A particle in a decomino

A B C ·
D E F G
H I J ·

A to J are unit squares. Bound the lowest eigenvalue λ of the continuum −∇² in the lettered region, with ψ = 0 on its walls. Is the five-point finite-difference eigenvalue a bound here?

Bounds are rounded outwards (lower ones down, upper ones up). Gaps and percentages come from the printed bounds.

Enlarging the region lowers λ, so the enclosing 4×3 box gives λ ≥ π²(1/16 + 1/9) ≥ 1.713. Rounding it into a disc of the same area 10 also lowers it (Faber–Krahn), so λ ≥ 2.4048²π/10 ≥ 1.816. Along a wall-to-wall chord of length ℓ, the kinetic energy is at least π²/ℓ² per unit probability. Summed over the axis-parallel chords through a point, 1/ℓ² is 1/16 + 1/9 = 25/144 in D, E and F; 1/9 + 1/9 = 2/9 in A, B, C, H, I and J; 1/16 + 1 = 17/16 in G. So λ ≥ 25π²/144 ≥ 1.713.

The inscribed 3×3 rectangle ABCDEFHIJ gives λ ≤ 2π²/9 ≤ 2.194. A better trial state mixes the normalized ground states of two rectangles, each extended by zero: u₁ on ABCDEFHIJ (3×3, level 2.194) and u₂ on DEFG (4×1, level 10.49). Where they overlap, (∫uᵢuⱼ, ∫∇uᵢ·∇uⱼ) is (0.638, 1.10) for u₁u₂. These are rounded to the safe side, and ψ = 25u₁ + u₂ has ∫ψ² ≥ 657.9 and ∫|∇ψ|² ≤ 1436.74, so λ ≤ 2.184.

Hersch's method gives each shared edge its own number p, and adds p∫ψ² over that edge to the energy on one side and −p∫ψ² on the other, which changes nothing in total. Each square then separates into intervals with these Robin coefficients at their ends (∞ at walls), and λ is at least the lowest square's level. The table gives each interval's two coefficients and its ground state, with rounded constants and coordinates measured within the square, and adds up the exact levels, each rounded down.

square | x ends: ground state | y ends: ground state | level ≥
A | (∞, −0.65): sin(0.990x) | (−0.6, ∞): sin(1.05(1−y)) | 0.979 + 1.108 = 2.087
B | (0.65, 0.41): cos(0.981x − 0.59) | (−0.6, ∞): sin(1.05(1−y)) | 0.962 + 1.108 = 2.070
C | (−0.41, ∞): sin(1.26(1−x)) | (−0.83, ∞): sin(0.702(1−y)) | 1.575 + 0.492 = 2.067
D | (∞, −0.65): sin(0.990x) | (0.6, 0.6): cos(1.04y − 0.52) | 0.979 + 1.089 = 2.068
E | (0.65, 0.44): cos(0.995x − 0.58) | (0.6, 0.6): cos(1.04y − 0.52) | 0.990 + 1.089 = 2.079
F | (−0.44, 2.81): sin(0.788(1−x) + 0.27) | (0.83, 0.83): cos(1.21y − 0.60) | 0.621 + 1.453 = 2.074
G | (−2.81, ∞): sinh(2.79(1−x)) | (∞, ∞): sin(πy) | −7.778 + 9.869 = 2.091
H | (∞, −0.65): sin(0.990x) | (∞, −0.6): sin(1.05y) | 0.979 + 1.108 = 2.087
I | (0.65, 0.41): cos(0.981x − 0.59) | (∞, −0.6): sin(1.05y) | 0.962 + 1.108 = 2.070
J | (−0.41, ∞): sin(1.26(1−x)) | (∞, −0.83): sin(0.702y) | 1.575 + 0.492 = 2.067

Hence λ ≥ 2.067, set by C and J. Subdividing tightens this. Each row below uses the optimal p on its grid for the lower bound, and Rayleigh–Ritz with piecewise biquadratic functions for the upper one. Graded parts grow as 1:3:5:… from both ends.

parts per side | numbers p | functions | lower | upper | gap/upper | time
1 | 13 | 27 | 2.075 | 2.123 | 2.3% | 8 ms
2 equal | 66 | 133 | 2.084 | 2.116 | 1.5% | 20 ms
4 equal | 292 | 585 | 2.097 | 2.113 | 0.76% | 40 ms
8 equal | 1224 | 2449 | 2.1041 | 2.1111 | 0.33% | 0.1 s
8 graded | 1224 | 2449 | 2.1073 | 2.1105 | 0.15% | 0.1 s
16 graded | 5008 | 10017 | 2.10941 | 2.11032 | 0.043% | 0.7 s

The certificate's 2.067 closes 85% of the gap between Faber–Krahn's 1.816 and the upper bound 2.11032.

On a box, the five-point Laplacian always underestimates λ. On this region it gives, in floating point:

spacing | inner points | eigenvalue | verdict
1/2 | 27 | 2.10390 | too low
1/3 | 70 | 2.11547 | too high
1/4 | 133 | 2.11705 | too high
1/6 | 319 | 2.11623 | too high
1/8 | 585 | 2.11508 | too high
1/12 | 1357 | 2.11355 | too high
1/16 | 2449 | 2.11268 | too high
1/24 | 5593 | 2.11180 | too high

It errs on both sides, so it is no bound of either kind.